Local-energy lower bounds in the M = 0⁻ sector of charges −2, −1, +3 with masses 1, 3, 2 in a plane

Particles 1, 2 and 3 have charges −2, −1, +3 and masses 1, 3, 2, and move in a continuous plane, with 1/r potentials. With ħ = 1,
H = p₁²/2 + p₂²/6 + p₃²/4 − 6/r₁ − 3/r₂ + 2/r₁₂,
where r₁ and r₂ are measured from particle 3 and p₃ = −p₁ − p₂.
The M = 0⁻ sector has angular momentum 0 and odd parity under reflection. It has no s orbitals, so its continuum starts at E∞ = −16/3, the 2p energy of the pair (1, 3), whose reduced mass is 2/3. Bound the bottom E₁ of its spectrum from below without knowing any higher level, with gaps relative to the binding energy B = E∞ − E₁.

Bounds and the final range are rounded outwards (lower ends down, upper ends up). Gaps come from the printed numbers.

Barta's inequality. Every function of the sector is A times a function of r₁, r₂, r₁₂, with A = x₁y₂ − y₁x₂. Take φ = N exp(−S) with N = A, which needn't be normalizable. Writing ψ = φf gives ⟨H⟩ = ∫ |φ|² Σᵢ|∇ᵢf|²/(2mᵢ) + ⟨Hφ/φ⟩, so E₁ is at least the infimum of the local energy Hφ/φ = V + Σᵢ(ΔᵢS − |∇ᵢS|² + 2∇ᵢS·∇ᵢN/N)/(2mᵢ), as the kinetic energy annihilates N. The poles of the potential V cancel if S's slope in each distance is exactly that pair's reduced mass times its attraction, divided by ½ (in a plane) plus the order of N's zero where that pair meets, here (2/3) × 6/1.5, 1.2 × 3/1.5 and −0.75 × 2/1.5. That gives S₀ = (8/3)r₁ + 2.4r₂ − r₁₂ and, with θᵢ the angle at particle i,
Hφ/φ = −8.4 + (8/3) cos θ₁ + 0.8 cos θ₂ − 3.2 cos θ₃.
This is least on a straight line, since a stationary triangle would need all three cosines' coefficients to share a strict sign. With particle 1, 2 or 3 in the middle it is −202/15, −146/15 or −26/15, so E₁ ≥ −202/15. Dropping the repulsion and p₃² gives −14, which is worse. From above, 126 Hylleraas terms give E₁ ≤ −5.8897, which sets the scale B ≈ 0.5564.

Cubic corrections. Take S = S₀ + P/(ℓ² + r₁² + r₂²) with ℓ = 0.9, where the cubic P leaves those slopes unchanged wherever two particles meet. Hφ/φ is concave in P, so the best P solves a convex problem. Its terms were dropped one at a time, always the one least missed on a sample of triangles. The table admits them in the reverse order, and gives the best bound so far:
term added | E₁ ≥ | gap/B
r₁₂² | −202/15 | 14
r₂(r₁² − r₁₂²) | −10.88 | 9.0
r₁³ | −9.58 | 6.6
r₁(r₂² − r₁₂²) | −9.58 | 6.6
[r₁r₂(r₁ + r₂ − r₁₂) + r₁₂(r₁² + r₂²)/2] | −9.35 | 6.2
r₁₂³ | −9.02 | 5.6
r₂³ | −8.09 | 4.0
r₁² | −7.81 | 3.5
r₂² | −7.62 | 3.1
r₁₂(r₁² − r₂²) | −7.62 | 3.1
With all the terms, ℓ = 0.4 gives −7.88, ℓ = 2 gives −7.94 and ℓ = 5 gives −9.92.

Certificates. Clearing denominators turns Hφ/φ − E into a polynomial of degree 11, and its Bernstein coefficients are checked to be nonnegative on boxes of size and shape that cover all triangles, however large. With P's coefficients rounded, which can cost a little,
P = 0.58r₁₂² − 0.89r₂(r₁² − r₁₂²) proves E₁ ≥ −10.93;
P = 0.77r₁₂² − 0.88r₁³ − 0.44r₁(r₂² − r₁₂²) − 0.46r₂(r₁² − r₁₂²) + 0.34[r₁r₂(r₁ + r₂ − r₁₂) + r₁₂(r₁² + r₂²)/2] proves E₁ ≥ −9.36;
P = 0.783r₁² + 0.837r₂² + 0.589r₁₂² − 1.54r₁³ − 1.24r₂³ − 0.736r₁₂³ − 1.24r₁(r₂² − r₁₂²) − 1.31r₂(r₁² − r₁₂²) + 1.38[r₁r₂(r₁ + r₂ − r₁₂) + r₁₂(r₁² + r₂²)/2] proves E₁ ≥ −7.63. On a few triangles, the local energy of S₀ compares as follows with that for the last P, whose three parts use the unrounded slopes:
r₁, r₂, r₁₂ | Hφ/φ for S₀ | S's three slopes | V | terms linear in S | quadratic term | Hφ/φ
0.3, 0.6, 0.3 | −13.5 | 2.67, 2.19, −0.277 | −18.3 | 22.7 | −10.9 | −6.5
0.3, 0.6, 0.9 | −1.7 | 2.89, 2.55, 0.126 | −22.78 | 26.64 | −5.76 | −1.90
0.3, 1.5, 1.8 | −1.7 | 2.84, 1.42, 0.388 | −20.9 | 22.7 | −6.3 | −4.5
0.6, 0.3, 0.3 | −9.7 | 2.19, 2.53, −0.287 | −13.3 | 16.5 | −8.7 | −5.5
0.6, 0.9, 1.2 | −5.1 | 2.36, 1.91, 0.470 | −11.67 | 10.44 | −6.31 | −7.54
0.9, 1.2, 1.5 | −6.2 | 2.00, 1.61, 0.610 | −7.83 | 5.97 | −5.32 | −7.18
1.2, 1.5, 0.3 | −13.5 | 2.08, 1.72, −0.491 | −0.3 | 2.5 | −7.2 | −5.0
1.5, 0.6, 1.2 | −8.3 | 1.11, 2.45, 0.504 | −7.3 | 7.3 | −4.9 | −4.9

What holds the cubic bound down at ℓ = 0.9. The dual optimum (uncertified) is a distribution over the triangles where Hφ/φ is least. Each row merges nearby triangles and shows the heaviest:
weight | r₁, r₂, r₁₂
57% | 0.70, 0.93, 1.27
14% | 0.389, 0.389, ≈ 0 (flat)
14% | infinitely large, as 1.00 : 1.00 : ≈ 0 (flat)
6% | infinitely large, as ≈ 0 : 1.00 : 1.00 (flat)
6% | 0.732, ≈ 0, 0.732 (flat)
3% | ≈ 0, 1.05, 1.05 (flat)
< 1% | all others

Higher degrees. Take S = S₀ + P/(ℓ² + r₁² + r₂²)ⁿ, with P of degree 2n + 1 and ℓ from a coarse scan:
n | coefficients | ℓ | E₁ ≥ | gap/B | seconds
1 | 10 | 0.9 | −7.62 | 3.1 | 0.8
2 | 40 | 1 | −6.075 | 0.33 | 3
3 | 98 | 1 | −5.9137 | 0.043 | 30
So −5.9137 ≤ E₁ ≤ −5.8897. The binding energy lies between 0.5563 and 0.5804.